Bound states of a waveguide junction with four leads

· ← A · B → · ·
· · C · D · · ·
· E F G H I · ·
← J · K · L M N
· O · P · Q · ↓

The lettered columns are 1, 2, 2, 1, 1, 1 and 1 wide, and the rows, from the top, 1, 1, 1, 2 and 1 high. Each arrow continues its row or column to infinity. With hard walls, bound the eigenvalues λₙ of −∇² below the continuum.

Bounds are rounded outwards (lower ones down, upper ones up).

The leads are 1 and 2 wide, so the continuum's edge is π²/4 = 2.467401. Cutting off the leads and separating these pieces, with Neumann conditions on all sides that aren't entirely wall, can only lower any level that lies below the edge:

piece | size | hard on | levels/π²
A | 2×1 | right, top | too high: (1/4)² + (1/2)² = 5/16
BD | 1×2 | left, top | too high: (1/2)² + (1/4)² = 5/16
C | 2×1 | left, right | too high: (1/2)² + 0 = 1/4
E | 1×1 | left, top | too high: (1/2)² + (1/2)² = 1/2
F | 2×1 | bottom | too high: 0 + (1/2)² = 1/4
G | 2×1 | top | too high: 0 + (1/2)² = 1/4
H | 1×1 | bottom | too high: 0 + (1/2)² = 1/4
I | 1×1 | right, top | too high: (1/2)² + (1/2)² = 1/2
JO | 1×3 | right, bottom | too high: (1/2)² + (1/6)² = 5/18
KP | 2×3 | left, right, bottom | too high: (1/2)² + (1/6)² = 5/18
LQ | 1×3 | left, bottom | too high: (1/2)² + (1/6)² = 5/18
M | 1×2 | bottom, top | too high: 0 + (1/2)² = 1/4
N | 1×2 | right, top | too high: (1/2)² + (1/4)² = 5/16

No value is below 1/4, which already rules out such a level.

Cut each lead off. A hard wall at the cut raises the levels. A Robin wall with the coefficient κ = √(t − ε), where t is that lead's threshold, can only lower any level that lies below the energy ε. With ε at the edge, finite elements (Lehmann–Goerisch from below, Ritz from above) bracket the count:

lead kept, in widths | Robin levels ≥ | hard levels ≤ | count | time
0 | 2.996 | 2.999 | 0 | 0.5 s
1/2 | 2.939 | 2.998 | 0 | 0.7 s
3/2 | 2.600 | 2.998 | 0 | 0.7 s

So no level lies below the edge.